Driven Jaynes–Cummings model with a Stark term: lowest level of a sector

A doublet (σz = ±1, σ₊ = σ₋† = |↑⟩⟨↓|) couples to an untruncated oscillator a. In units of a's quantum,
H = a†a + 0.1σz − 0.1σz a†a + 0.6(aσ₊ + a†σ₋) + (σ₊ + σ₋).
Enclose the lowest energy E among the states that H connects to |0,↓⟩ (no quanta).

Bounds are rounded outwards (lower ones down, upper ones up). Gaps, misses and percentage errors come from the printed numbers.

aσ₊ annihilates |0,↓⟩, and σ₊ and a†σ₋ alternately generate |0,↓⟩, |0,↑⟩, |1,↓⟩, |1,↑⟩, |2,↓⟩, …. In this chain d(n) = ⟨n|H|n⟩ and β(n) = ⟨n−1|H|n⟩², counting sites from 0.
|j,↓⟩: d(2j) = j − 0.1 + 0.1j = 1.1j − 0.1, β(2j) = 0.36j.
|j,↑⟩: d(2j+1) = j + 0.1 − 0.1j = 0.9j + 0.1, β(2j+1) = 1.
Thus d = −0.1, 0.1, 1, 1, 2.1, 1.9, 3.2, 2.8, … and β = 0, 1, 0.36, 1, 0.72, 1, 1.08, 1, ….

For any weight q > 0, a link can lower the energy by at most qψ(n)² + (β/q)ψ(n−1)², by a completed square. So H ≥ diag R, with R(n) = d(n) − q(n) − β(n+1)/q(n+1) and q(0) = 0. The weights q(2j) = j and q(2j+1) = 1 give
R(2j) = 1.1j − 0.1 − j − 1 = 0.1j − 1.1,
R(2j+1) = 0.9j + 0.1 − 1 − 0.36 = 0.9j − 1.26.
So R = −1.1, −1.26, −1, −0.36, −0.9, … and E ≥ R(1) = −1.26.

Now keep sites 0 to 5 exact. For the tail, q(2j) = j and q(2j+1) = 1.6 give
R(2j) = 1.1j − 0.1 − j − 0.625 = 0.1j − 0.725,
R(2j+1) = 0.9j + 0.1 − 1.6 − 0.36 = 0.9j − 1.86.
Beyond site 5, R(n) ≥ R(6) = −0.425 ≥ x = −1.116, so there the pivots of H − x, eliminated inwards by p(n) = d(n) − x − β(n+1)/p(n+1), are at least q(n). From q(6) = 3, rounding down:
p(5): 3.016 − 1.08/3 → 2.656
p(4): 3.216 − 1/2.656 → 2.839
p(3): 2.116 − 0.72/2.839 → 1.862
p(2): 2.116 − 1/1.862 → 1.578
p(1): 1.216 − 0.36/1.578 → 0.987
p(0): 1.016 − 1/0.987 → 0.002
All are positive, so E ≥ −1.116. The state ψ = (20, −20, 8, −4, 1) has Σψ² = 881 and Σdψ² = −40 + 40 + 64 + 16 + 2.1 = 82.1, and the links subtract 2(400√1 + 160√0.36 + 32√1 + 4√0.72) ≥ 1062.78, so ⟨H⟩ ≤ (82.1 − 1062.78)/881 ≤ −1.113.

The coupling lowers the level by S = d(0) − E ≈ 1.01. Each row is a separate certificate, whose pivots keep more digits than the worked ones.
last site kept | lower (pivots) | upper (chain cut there) | gap/S | time
1 | −1.19 | −1.00 | 0.19 | 2 ms
2 | −1.121 | −1.086 | 0.035 | 2 ms
3 | −1.1165 | −1.1100 | 0.0064 | 3 ms
5 | −1.114258 | −1.114181 | 7.6e-5 | 2 ms
6 | −1.1142415 | −1.1142318 | 9.6e-6 | 3 ms
8 | −1.114235696 | −1.114235655 | 4.1e-8 | 3 ms

The bound −1.26 misses by 14% of S, of which 74% is ⟨R⟩ − R(1) and 26% the dropped squares. Uncertified, ⟨a†a⟩ ≈ 0.0902 and ⟨σz⟩ ≈ −0.036.

Second-order perturbation theory about site 0 gives −0.1 − 1/0.2 ≈ −5.100, which is too low by 395% of S. Fourth order adds (1/0.2²)(1/0.2 − 0.36/1.1) ≈ 116.818, and the sum, 111.718, is too high by 11172% of S.

With the couplings scaled by λ, new round weights, and the miss and S taken from each row's upper bound:
λ | bound from the least R | E | its miss/S
0.25 | −0.3500 | [−0.2752, −0.2751] | 43%
0.5 | −0.6000 | [−0.5375, −0.5374] | 14%
1.5 | −1.960 | [−1.741, −1.740] | 13%
2 | −2.940 | [−2.412, −2.411] | 23%
3 | −5.14 | [−3.89, −3.88] | 33%